SiH₃ torsion in silylphosphine: the A–E splitting

The SiH₃ group of silylphosphine (SMILES [SiH3]P) turns about its Si–P bond. In cm⁻¹, on 2π-periodic functions,

H = −7.08 d²/dφ² + V, V = 541(1 − cos 3φ)/2 − 7(1 − cos 6φ)/2.

V was fitted to MP2/def2-TZVPP energies along a relaxed scan, and F = 7.08 comes from the reduced moment of inertia; the rounded numbers define H.

H mixes the waves exp(imφ) only within a class of m modulo 3. Let E_A and E_E be the lowest levels for m ≡ 0 and m ≡ 1, and bound δ = E_E − E_A. All claims are about this model, not about experiment.

Bounds, including derived ones, are rounded outwards (lower ones down, upper ones up). Widths, ratios and the difference of two Ritz values come from the printed numbers.

With c = cos 3φ, V = 263.5 − 270.5c + 7c² ≥ 0. The positive function exp(bc) has local energy Hψ/ψ = V + 63.72(bc − b²(1 − c²)). At b = 1.3 that is 155.8132 − 187.664c + 114.6868c², least at c = 0.818, so by Barta's inequality both levels are at least 79.04.

In plane waves the diagonal is 7.08m² + 267, and m is coupled to m ± 3 by −135.25 and to m ± 6 by 1.75. For E_E keep the 5 waves m = −5, −2, 1, 4, 7, whose diagonal entries are 444, 295.32, 274.08, 380.28, 613.92. The lowest eigenvector of this block is about (0.221, 0.589, 0.685, 0.355, 0.089), and gives E_E ≤ 88.43.

Since V ≥ 0 and E_E ≤ 88.5, on the omitted waves H − E_E is at least the diagonal matrix 7.08m² − 88.5, which is 364.62 at m = −8, 619.5 at m = 10, 768.18 at m = −11 and 1108.02 at m = 13, and larger beyond. Eliminating them (a Schur complement) therefore takes at most Σₘ H_am H_mb/(7.08m² − 88.5) from the block, as a matrix in a and b. The corners lose 135.25²/364.62 + 1.75²/768.18 = 50.173 at m = −5 and 135.25²/619.5 + 1.75²/1108.02 = 29.531 at m = 7; the off-diagonal entries beside them lose −0.649 and −0.382, and the diagonal loses 0.00840 at m = −2 and 0.00494 at m = 4. With 85.55 subtracted from its diagonal, the lowered block has the positive pivots 308.3, 151.0, 68.74, 34.67, 0.36. So E_E ≥ 85.55.

Keeping more waves of least |m| in each class gives:

waves | E_A | E_E | δ | width/final δ | time
1 | ≤ 267.0 | ≤ 274.1 | no bound | – | 1 ms
3 | [47, 106] | [−42, 110] | [−148, 63] | 17000 | 10 ms
5 | [86.21, 87.80] | [85.55, 88.43] | [−2.3, 2.3] | 360 | 20 ms
7 | [86.787, 86.812] | [86.790, 86.847] | [−0.022, 0.060] | 6.4 | 40 ms
9 | [86.79247, 86.79263] | [86.80515, 86.80561] | [0.01252, 0.01314] | 0.049 | 50 ms
11 | [86.79249991, 86.79250031] | [86.8052269, 86.8052286] | [0.0127265, 0.0127287] | 0.00017 | 70 ms
13 | [86.79249995, 86.79249996] | [86.80522716, 86.80522717] | [0.01272720, 0.01272722] | 1.6×10⁻⁶ | 90 ms

With 1 wave the omitted floor, 63.72 at |m| = 3, is not above the rounded upper bound 267, so E_A has no Schur bound. Barta's bound misses E_A by 7.8, or 610 times δ, and the Schur bound overtakes it with 5 waves. The two levels' brackets separate with 9 waves. The difference of two Ritz values is no bound: with 7 waves it is 0.035. For silylphosphine the splitting is 381.55 to 381.56 MHz, 0.00180 of the free rotor's value 7.08 cm⁻¹.

Changing one thing at a time:

change | waves | E_A | δ | lower end/0.01272720
SiD₃ (F = 5.66) | 13 | [77.973, 77.974] | [0.003088, 0.003089] | 0.243
SiT₃ (F = 5.19) | 13 | [74.790, 74.791] | [0.001709, 0.001711] | 0.134
cos 6φ term dropped | 13 | [88.644, 88.645] | [0.0121166, 0.0121167] | 0.952
coefficient 541 lowered to 460 | 11 | [79.419, 79.420] | [0.02773, 0.02774] | 2.18
coefficient 541 raised to 620 | 13 | [93.450, 93.451] | [0.006229, 0.006230] | 0.489

Without the term in cos 6φ H is Mathieu's operator with q = 541/63.72 ≈ 8.49027. The deep-well formula 382.32·√(2/π)·q^(3/4)·exp(−4√q) gives 0.01316, which is 1.09 times the certified 0.0121166.

Gaps and ratios use the printed bounds unless stated. Intermediate decimals and uncertified values are each rounded from full precision. The final splitting is the row with 13 waves.